An electron around a charged core in a ring with a magnetic field and a Robin wall: local-energy bounds

In effective atomic units, H = ½(−i∇ + A)² − 1/r acts in the 2D continuum region 3 < r < 6, with ∂ψ/∂r = ψ at r = 3 and ψ = 0 at r = 6. The vector potential A_φ = 0.05r describes a uniform field B = 0.1. States go as e^(imφ). Bound E, the lowest level with m = 0, from both sides. Levels are counted within that sector.

Bounds, including intermediate ones, are rounded outwards (lower ones down, upper ones up). Gaps and shortfalls come from the printed numbers.

Here ½(m/r + A_φ)² = 0.00125r². Since −1/r + 0.00125r² ≥ −0.323, and the lowest level without it is at least 0.3446, E ≥ 0.02160.

Put r = 3 + 3x and write the radial function as f(x). On 0 < x < 1,
  Hf = [−(400 + 400x)f″ − 400f′ − (2319 − 243x − 243x² − 81x³)f]/(7200 + 7200x).
The boundary conditions are f′(0) = 3f(0) and f(1) = 0. If f > 0 inside, E lies between the extremes of the local energy e = Hf/f (Barta). For e to stay finite, f needs f″(1) = −½f′(1).

Degree 3 allows:
  f = (1 − x)(3 + 12x − 7x²) = 3 + 9x − 19x² + 7x³,
  f′ = 9 − 38x + 21x²,
  f″ = −38 + 42x,
  (7200 + 7200x)·Hf = 4643 − 6542x + 21777x² − 18420x³ − 2187x⁴ + 162x⁵ + 567x⁶,
  e = (4643 − 1899x + 19878x² + 1458x³ − 729x⁴ − 567x⁵)/(21600 + 108000x + 36000x² − 50400x³).
Expand both polynomials in x^j(1 − x)^(5 − j):
j | numerator | denominator | ratio
0 | 4643 | 21600 | 0.215
1 | 21316 | 216000 | 0.099
2 | 58712 | 684000 | 0.086
3 | 96128 | 921600 | 0.104
4 | 77440 | 547200 | 0.142
5 | 22784 | 115200 | 0.198
The denominators are positive, so f has no other zero and e is a weighted mean of the ratios. Rows 2 and 0, rounded outwards, prove 0.085 ≤ E ≤ 0.215.

Degree 7 does better:
  f = (1 − x)(113 + 452x − 169x² − 235x³ + 185x⁴ − 52x⁵ + 6x⁶) = 113 + 339x − 621x² − 66x³ + 420x⁴ − 237x⁵ + 58x⁶ − 6x⁷,
  f′ = 339 − 1242x − 198x² + 1680x³ − 1185x⁴ + 348x⁵ − 42x⁶,
  f″ = −1242 − 396x + 5040x² − 4740x³ + 1740x⁴ − 252x⁵,
  (7200 + 7200x)·Hf = 99153 + 393318x − 228465x² − 698319x³ + 560538x⁴ − 149076x⁵ + 22221x⁶ + 4437x⁷ − 6561x⁸ + 3240x⁹ − 486x¹⁰,
  e = (11017 + 54719x + 29334x² − 48257x³ + 14025x⁴ − 2539x⁵ − 70x⁶ + 423x⁷ − 306x⁸ + 54x⁹)/(90400 + 452000x + 226400x² − 323200x³ − 40000x⁴ + 106400x⁵ − 36800x⁶ + 4800x⁷).
Expand both polynomials in x^j(1 − x)^(9 − j):
j | numerator | denominator | ratio
0 | 11017 | 90400 | 0.121869
1 | 153872 | 1265600 | 0.121580
2 | 863698 | 7096800 | 0.121702
3 | 2614641 | 21511200 | 0.121548
4 | 4792903 | 39477600 | 0.121408
5 | 5588893 | 46012800 | 0.121464
6 | 4181266 | 34354400 | 0.121710
7 | 1946132 | 15949600 | 0.122018
8 | 513000 | 4200000 | 0.122143
9 | 58400 | 480000 | 0.121667
Rows 4 and 8 prove 0.121408 ≤ E ≤ 0.122143. Subdivision sharpens that to 0.121544 ≤ E ≤ 0.121935, with e least near x = 0.37.

The next level in the sector is Δ ≈ 1.21 higher. Polynomials fitted to flatten e about a numerical solution's energy, checked exactly, give:
degree | lower | upper | gap/Δ | seconds
5 | 0.114 | 0.130 | 0.013 | 0.009
7 | 0.121605 | 0.121675 | 5.8e-5 | 0.01
9 | 0.1216367 | 0.1216418 | 4.2e-6 | 0.01
11 | 0.12163913 | 0.12163928 | 1.2e-7 | 0.02

At E ≈ 0.1216 the eigenfunction's series begins 1 + 3x − 5.49x² − 0.595x³ + 3.76x⁴ − 2.23x⁵, and f/113 begins 1 + 3x − 5.50x² − 0.584x³ + 3.72x⁴ − 2.10x⁵. The printed f of degree 7 has ⟨r⟩ ≈ 4.149, against 4.149 for the eigenfunction (both uncertified). Its bounds are 3.2e-4 Δ apart, while its mean energy is only 3.1e-9 Δ above E (from unrounded values). The comparison bound falls short of the best upper bound by 0.083 Δ (potential's minimum).

Local-energy bounds on the same level with ∂ψ/∂r = −σψ at r = 6:
σ | lower | upper
0 | −0.1239 | −0.1238
0.2 | −0.0789 | −0.0788
2 | 0.0540 | 0.0541
∞ (ψ = 0) | 0.1216 | 0.1217
The level crosses zero between σ = 0.2 and 2.